Ground-state energy of a 4:1 mixture of point ions with Z = 3 and 4 in 2 dimensions

Classical point ions of the species P and Q, with charges Z = 3 and 4, fill a plane in the proportions 4:1. The pair energy is Z_i Z_j/r. A rigid background of charge density −1 neutralizes them, so a formula unit takes the area 16. Bound E₀, the infimum of the energy per formula unit P₄Q over all periodic arrangements, with any cell.

Bounds are rounded outwards (lower ones down, upper ones up). Gaps and other differences come from the printed bounds.

Write 1/r = ∫ exp(−τr²) dτ/√(πτ). Each Gaussian is nonnegative and so is its transform, so it contributes at least the larger of 0 and ½[16π/τ − 52], from the mean density and ΣZ² = 52, before the background removes the first term. They cross at τ = (4/13)π. Integrating gives Onsager's smearing bound, E₀ ≥ −2 × 52 × √(4/13) ≥ −57.69.

Neutral crystals can coexist as thick slabs, and their energies add. The table gives Ewald energies per particle. It has the pure crystals and the best compounds tried (overall or for this composition), whose free parameters are tuned within a range.
formula | structure type | if unmixed | change | value, at most
P | triangular | – | – | −10.187138
Q | triangular | – | – | −15.684126
PQ₂ | centred honeycomb | −13.851797 | 0.0035 | −13.848318
PQ₂ | double rows (b/a = 5) | −13.851797 | 0.0070 | −13.844821
P₂Q | centred honeycomb | −12.019467 | 0.00081 | −12.018662
P₃Q | centred kagome | −11.561385 | 0.0067 | −11.554671
P₄Q | squares in squares | −11.286536 | 0.066 | −11.220635
The lowest combination with the right composition is 4 P + Q, with E ≤ −56.4326.

More generally, replace each pair energy by a smooth h_ij(r) that is no larger. If the matrix of Fourier transforms ĥ_ij(k) is positive semidefinite, the sum of h over all pairs and self-pairs is a sum of squares over k, so keeping k = 0 alone gives E₀ ≥ [Σ n_i n_j ∫(h_ij − v_ij)/16 − Σ n_i h_ii(0)]/2, where n = 4, 1 and v_ij is the true pair energy. A semidefinite program takes h_ij as a Gaussian-smoothed pair energy plus a polynomial in r² times a Gaussian, and interval arithmetic verifies it. Its dual is the relaxed optimum, a set of neighbour shells (uncertified, and counted only above 0.02 neighbours) that no crystal need have. The table has the nearest shell of each kind of pair. Gaps are relative to the size of the upper bound.
method | P around P | Q around P | Q around Q | lower bound | gap | seconds (per Gaussian width)
Gaussians | – | – | – | −57.69 | 2.2% | –
degree 3 | 4.63 at 1.88 | 1.63 at 2.02 | – | −56.4934 | 0.11% | 0.2
degree 7 | 4.27 at 1.87 | 1.63 at 2.00 | – | −56.4522 | 0.035% | 0.5
degree 15 | 4.27 at 1.87 | 1.62 at 2.00 | 3.78 at 4.06 | −56.4484 | 0.028% | 0.9
degree 25 | 4.27 at 1.87 | 1.62 at 2.00 | 3.6 at 4.01 | −56.4483 | 0.028% | 1.7
So −56.4483 ≤ E₀ ≤ −56.4326. For comparison, P has 6 P around P at 1.86; Q has 6 Q around Q at 2.15.

Do the species mix? For one species with Z = 1 at density 1, the same method proves an energy ε of at least −1.9605158 per particle. By scaling, a fully separated state, whatever its crystals, has E ≥ Σ n Z^(3/2) ε ≥ −56.4327, and the pure crystals above give E ≤ −56.4326. No trial state here is below −56.4327, so the bounds only show that mixing saves at most 0.0157 per formula unit.